Li₆Be²¹⁺ as a centred octahedron: a lower bound from the local energy, built term by term

An electron moves around these fixed nuclei, with positions (x, y, z) in bohr:
  1: charge 4 at (0, 0, 0)
  2: charge 3 at (0.8, 0, 0)
  3: charge 3 at (0, 0.8, 0)
  4: charge 3 at (−0.8, 0, 0)
  5: charge 3 at (0, −0.8, 0)
  6: charge 3 at (0, 0, 0.8)
  7: charge 3 at (0, 0, −0.8)
E is the ground-state energy. In atomic units, without the constant repulsion between the nuclei, H = −∇²/2 + V, where V is the sum over the nuclei of −(charge)/(distance from the nucleus). Write Δ for ∇².
A variational calculation with many Gaussians gives E ≈ −30.48 (computed). The task is to prove a lower bound without a basis set.

Terms that are alike share a coefficient, and are written as sums:
  Σ is over all the nuclei
  Σ_A is over nucleus 1
  Σ_B is over nuclei 2, 3, 4, 5, 6 and 7
  Σ_K is over the pairs (1, 2), (1, 3), (1, 4), (1, 5), (1, 6) and (1, 7), 0.80 apart
  Σ_L is over the pairs (2, 3), (2, 5), (2, 6), (2, 7), (3, 4), (3, 6), (3, 7), (4, 5), (4, 6), (4, 7), (5, 6) and (5, 7), 1.1 apart
  Σ_T is over the triples (1, 2, 3), (1, 2, 5), (1, 2, 6), (1, 2, 7), (1, 3, 4), (1, 3, 6), (1, 3, 7), (1, 4, 5), (1, 4, 6), (1, 4, 7), (1, 5, 6) and (1, 5, 7)
  Σ_U is over the triples (2, 3, 6), (2, 3, 7), (2, 5, 6), (2, 5, 7), (3, 4, 6), (3, 4, 7), (4, 5, 6) and (4, 5, 7)
Inside a sum, a, b and d are the electron's distances from the first, second and third nucleus. So |∇a| = 1 and Δa = 2/a, and c = ∇a·∇b is the cosine of the angle between the directions to the two nuclei. Also r² = x² + y² + z².

The local energy of φ = exp(−S) is
  W = Hφ/φ = V + ΔS/2 − |∇S|²/2.
For any state ψ, integration by parts gives ⟨ψ|H − W|ψ⟩ = ∫|∇ψ − ψ∇φ/φ|²/2 ≥ 0, so E ≥ inf W (Barta's inequality). Here S must be finite inside the region. It may have cusps, but no kink across a surface, which would add a delta function to W. W is concave in the coefficients of S, so optimizing them is a convex problem with one constraint for each configuration, and only a few constraints are active. Adding a multiple of f to S changes W at the rate Δf/2 − ∇S·∇f. It can raise the best bound by at most its coefficient times the sum of these rates, weighted by the active constraints' Lagrange multipliers. Limits are for ε → 0⁺. Where W diverges, the constraint is that its leading coefficient is not negative, and the rates are those of that coefficient. The rates use the printed coefficients. Multipliers and optimized values are only computed. The multipliers add up to 1, apart from those where W diverges, and negligible ones are left out. “Proved” means that W ≥ the bound was verified for all configurations by interval arithmetic on boxes, with 1/r as a coordinate far away, and with each pole bounded through its coefficient. Proved bounds are rounded down, and the gaps and their percentages come from the bounds and E as printed.

Start with S = α Σ_A(a) + β Σ_B(a), a product of orbitals on all the nuclei. W's poles at the nuclei must not be negative, so α ≥ 4 and β ≥ 3. But far away all the ∇a are parallel, so |∇S|² tends to at least 484, and the best bound is only −242. S needs each cusp only near its own nucleus.

Each new term comes from a scan of simple ones, with additive constants sized from the variational calculation. Every candidate in turn is added, with all the coefficients roughly optimized, and one is picked by how close its bound comes to the computed E, with a penalty for a long formula. The other candidates shown are sampled afterwards, favouring those that gain, but leaving out any that beat it or nearly tie. Pairs of the candidates shown are tried too, though some may be skipped. A pair is kept only if it looks clearly better than those tried that include the term picked and have no tiny coefficient. The search also tries dropping a term that it added earlier, or changing any additive constant in it. These tries are reported only when they are adopted.

Round 1. About 120 candidates are tried for a term γf, including these:
  f = Σ_U(ln(a² + b² + d²)).
  f = Σ_U(abd/(a + b + d)³).
  f = Σ_K(1/(a² + b²)), Δf = Σ_K(−12/(a² + b²)² + 8a²/(a² + b²)³ + 8b²/(a² + b²)³ + 16abc/(a² + b²)³).
  f = ln(30 Σ_A(exp(−2a)) + Σ_B(exp(−2a))).
  f = Σ_T(abd/(a + b + d)³).
  f = Σ_L((a − b)²/(a + b)²), Δf = Σ_L(4(a − b)/(a(a + b)²) − 4(a − b)/(b(a + b)²) + 4(1 − c)/(a + b)² − 4(a − b)²/(a(a + b)³) − 4(a − b)²/(b(a + b)³) + 12(1 + c)(a − b)²/(a + b)⁴).
  f = Σ_A(a²/(1 + a)), Δf = Σ_A(6/(1 + a) − 6a/(1 + a)² + 2a²/(1 + a)³).
With all the coefficients optimized again:
  f | best γ | bound
  Σ_U(ln(a² + b² + d²)) | no gain (meaning under about 1% of what is left to gain)
  Σ_U(abd/(a + b + d)³) | 12 | −33.99
  Σ_K(1/(a² + b²)) | no gain
  ln(30 Σ_A(exp(−2a)) + Σ_B(exp(−2a))) | −11 | −30.76
  Σ_T(abd/(a + b + d)³) | 4.8 | −37.53
  Σ_L((a − b)²/(a + b)²) | −0.39 | −33.63
  Σ_A(a²/(1 + a)) | −24 | −37.21
Keep ln(30 Σ_A(exp(−2a)) + Σ_B(exp(−2a))), so that S = α Σ_A(a) + β Σ_B(a) + γ ln(30 Σ_A(exp(−2a)) + Σ_B(exp(−2a))).
With γ = −10.7, β = 0.3 and α = −16.569, E ≥ −30.77 is proved, which leaves a gap of 0.29 to the computed E.
At the optimum, the active constraints are:
  (1) (0.16, 0.16, 0.16), 0.28 from nucleus 1: multiplier 0.92
  (2) (0.06, 0.05, 0.95), 0.17 from nucleus 6: multiplier 0.08
  (3) (ε, 0, 0), on nucleus 1: εW → α − 1.92γ − 4 (to three digits), multiplier 0.76

Round 2. About 110 candidates are tried for a term δf, including these:
  f = ln(0.03 Σ_A(exp(−2a)) + Σ_B(exp(−2a))).
  f = ln(Σ(exp(−5a))), for which, with m for the sum, ∇m = Σ((−5 exp(−5a))∇a), Δm = Σ((25 − 10/a) exp(−5a)) and Δf = Δm/m − |∇m|²/m².
  f = ln(0.7 Σ_A(exp(−4a)) + Σ_B(exp(−4a))).
  f = ln(0.2 Σ_A(exp(−8a)) + Σ_B(exp(−8a))).
With all the coefficients optimized again:
  f | rates at (1), (2), (3) | weighted sum | best δ | bound
  ln(0.03 Σ_A(exp(−2a)) + Σ_B(exp(−2a))) | 0.085, 2.7, −0.048 | 0.26 | 0.44 | −30.675
  ln(Σ(exp(−5a))) | 5.8, 0.32, −4.5 | 1.9 | 0.077 | −30.661
  ln(0.7 Σ_A(exp(−4a)) + Σ_B(exp(−4a))) | 3.9, 1.1, −3.0 | 1.4 | 0.12 | −30.654
  ln(0.2 Σ_A(exp(−8a)) + Σ_B(exp(−8a))) | 18, −1.0, −7.6 | 11 | 0.015 | −30.633
Keep ln(0.2 Σ_A(exp(−8a)) + Σ_B(exp(−8a))), so that S = α Σ_A(a) + β Σ_B(a) + γ ln(30 Σ_A(exp(−2a)) + Σ_B(exp(−2a))) + δ ln(0.2 Σ_A(exp(−8a)) + Σ_B(exp(−8a))).
With δ = 0.015, γ = −11.7, β = 0.306 and α = −18.37, E ≥ −30.635 is proved, which leaves a gap of 0.16.
At the optimum, the active constraints are:
  (1) (0.11, 0.11, 0.11), 0.19 from nucleus 1: multiplier 0.68
  (2) (0.42, 0.1, 0.1), 0.41 from nucleus 2: multiplier 0.2
  (3) (0.1, 0.96, 0.1), 0.21 from nucleus 3: multiplier 0.12

Round 3. About 90 candidates are tried for a term ηf, including these:
  f = ln(Σ(exp(−4a))), for which, with m for the sum, ∇m = Σ((−4 exp(−4a))∇a), Δm = Σ((16 − 8/a) exp(−4a)) and Δf = Δm/m − |∇m|²/m².
  f = Σ_T(ln(a² + b² + d²)).
  f = Σ_L(ln(a² + b²)), Δf = Σ_L(12/(a² + b²) − 4a²/(a² + b²)² − 4b²/(a² + b²)² − 8abc/(a² + b²)²).
  f = Σ_B(ln(0.3 + a²)), Δf = Σ_B(6/(0.3 + a²) − 4a²/(0.3 + a²)²).
With all the coefficients optimized again:
  f | rates at (1), (2), (3) | weighted sum | best η | bound
  ln(Σ(exp(−4a))) | −0.58, 1.6, 5.1 | 0.54 | 0.080 | −30.605
  Σ_T(ln(a² + b² + d²)) | 30, −14, −84 | 7.5 | 0.0032 | −30.616
  Σ_L(ln(a² + b²)) | 18, −6.0, −71 | 2.5 | 0.014 | −30.611
  Σ_B(ln(0.3 + a²)) | 5.07, 0.0724, −24.4 | 0.53 | 0.10 | −30.595
Keep Σ_B(ln(0.3 + a²)), so that S = α Σ_A(a) + β Σ_B(a) + γ ln(30 Σ_A(exp(−2a)) + Σ_B(exp(−2a))) + δ ln(0.2 Σ_A(exp(−8a)) + Σ_B(exp(−8a))) + η Σ_B(ln(0.3 + a²)).
With η = 0.1, δ = 0.0136, γ = −11.6, β = 0.182 and α = −18.195, E ≥ −30.599 is proved, which leaves a gap of 0.12.

Round 4. About 80 candidates are tried for a term ζf, including these:
  f = ln(Σ(exp(−5a))).
  f = ln(Σ(exp(−4a))).
  f = Σ_T(ln(a² + b² + d²)).
  f = ln(Σ(1/(0.2 + a)²)), for which, with m for the sum, ∇m = Σ((−2/(0.2 + a)³)∇a), Δm = Σ(6/(0.2 + a)⁴ − 4/(a(0.2 + a)³)) and Δf = Δm/m − |∇m|²/m².
  f = Σ_K(ln(a² + b²)), Δf = Σ_K(12/(a² + b²) − 4a²/(a² + b²)² − 4b²/(a² + b²)² − 8abc/(a² + b²)²).
With all the coefficients optimized again:
  f | best ζ | bound
  ln(Σ(exp(−5a))) | 0.032 | −30.580
  ln(Σ(exp(−4a))) | 0.031 | −30.593
  Σ_T(ln(a² + b² + d²)) | −0.0017 | −30.591
  ln(Σ(1/(0.2 + a)²)) | −0.0026 | −30.586
  Σ_K(ln(a² + b²)) | −0.0030 | −30.588
Keep ln(Σ(exp(−5a))), so that S = α Σ_A(a) + β Σ_B(a) + γ ln(30 Σ_A(exp(−2a)) + Σ_B(exp(−2a))) + δ ln(0.2 Σ_A(exp(−8a)) + Σ_B(exp(−8a))) + η Σ_B(ln(0.3 + a²)) + ζ ln(Σ(exp(−5a))).
With ζ = 0.03, η = 0.14, δ = 0.011, γ = −12.51, β = 0.133 and α = −19.8297, E ≥ −30.583 is proved, which leaves a gap of 0.10.
At the optimum, the active constraints are:
  (1) (0.12, 0.12, 0.12), 0.21 from nucleus 1: multiplier 0.5
  (2) (0.17, 0.45, 0.17), 0.42 from nucleus 3: multiplier 0.24
  (3) (0.2, 0.2, 0.2), 0.35 from nucleus 1: multiplier 0.17
  (4) (0.17, 0.17, 1.01), 0.32 from nucleus 6: multiplier 0.06
  (5) (0, 0.69, 0), 0.11 from nucleus 3: multiplier 0.03
  (6) (ε, 0, 0), on nucleus 1: εW → α − 1.92γ − 7.62δ − 4.5ζ − 4 (to three digits), multiplier 0.57

Round 5. About 70 candidates are tried for a term κf, including these:
  f = ln(Σ(exp(−8a))), for which, with m for the sum, ∇m = Σ((−8 exp(−8a))∇a), Δm = Σ((64 − 16/a) exp(−8a)) and Δf = Δm/m − |∇m|²/m².
  f = ln(Σ(1/(2 + a)⁴)), for which, with m for the sum, ∇m = Σ((−4/(2 + a)⁵)∇a), Δm = Σ(20/(2 + a)⁶ − 8/(a(2 + a)⁵)) and Δf = Δm/m − |∇m|²/m².
  f = Σ_L(ln(0.03 + (a − b)²)), Δf = Σ_L(4(a − b)/(a(0.03 + (a − b)²)) − 4(a − b)/(b(0.03 + (a − b)²)) + 4(1 − c)/(0.03 + (a − b)²) + 8(a − b)²(c − 1)/(0.03 + (a − b)²)²).
  f = ln(Σ(1/(0.2 + a)⁴)), for which, with m for the sum, ∇m = Σ((−4/(0.2 + a)⁵)∇a), Δm = Σ(20/(0.2 + a)⁶ − 8/(a(0.2 + a)⁵)) and Δf = Δm/m − |∇m|²/m².
With all the coefficients optimized again:
  f | rates at (1), (2), (3), (4), (5), (6) | weighted sum | best κ | bound
  ln(Σ(exp(−8a))) | −2.4, 9.7, 17, 19, −81, −7.9 | −1.8 | −0.0051 | −30.577
  ln(Σ(1/(2 + a)⁴)) | −0.127, 1.02, 1.03, 5.03, −6.62, −0.781 | 0.014 | no gain
  Σ_L(ln(0.03 + (a − b)²)) | 210, −72, 250, −6.8, 33, 0 | 130 | 0.00016 | −30.564
  ln(Σ(1/(0.2 + a)⁴)) | 11, 8.7, 18, 26, −110, −20 | −2.5 | no gain
Keep Σ_L(ln(0.03 + (a − b)²)), so that S = α Σ_A(a) + β Σ_B(a) + γ ln(30 Σ_A(exp(−2a)) + Σ_B(exp(−2a))) + δ ln(0.2 Σ_A(exp(−8a)) + Σ_B(exp(−8a))) + η Σ_B(ln(0.3 + a²)) + ζ ln(Σ(exp(−5a))) + κ Σ_L(ln(0.03 + (a − b)²)).
With κ = 0.00016, ζ = 0.04, η = 0.17, δ = 0.009, γ = −12.9, β = 0.095 and α = −20.549, E ≥ −30.566 is proved, which leaves a gap of 0.086.

So far, S = −20.549 Σ_A(a) + 0.095 Σ_B(a) − 12.9 ln(30 Σ_A(exp(−2a)) + Σ_B(exp(−2a))) + 0.009 ln(0.2 Σ_A(exp(−8a)) + Σ_B(exp(−8a))) + 0.17 Σ_B(ln(0.3 + a²)) + 0.04 ln(Σ(exp(−5a))) + 0.00016 Σ_L(ln(0.03 + (a − b)²))
gives E ≥ −30.566. The gap is 0.28% of the binding energy, −E.

The search went further. Those steps are left out, as each gained little or was not proved, but they did lead to a better bound. The best one proved is E ≥ −30.551, which leaves a gap of 0.071, and comes from
  S = −20.457 Σ_A(a) + 0.1418 Σ_B(a) − 12.85 ln(30 Σ_A(exp(−2a)) + Σ_B(exp(−2a))) + 0.0065 ln(0.2 Σ_A(exp(−8a)) + Σ_B(exp(−8a))) + 0.133 Σ_B(ln(0.3 + a²)) + 0.05 ln(Σ(exp(−5a))) + 0.0002 Σ_L(ln(0.03 + (a − b)²)) + 0.00009 Σ_A(1/(0.03 + a²)) − 0.004 ln(30 Σ_A(exp(−8a)) + Σ_B(exp(−8a))).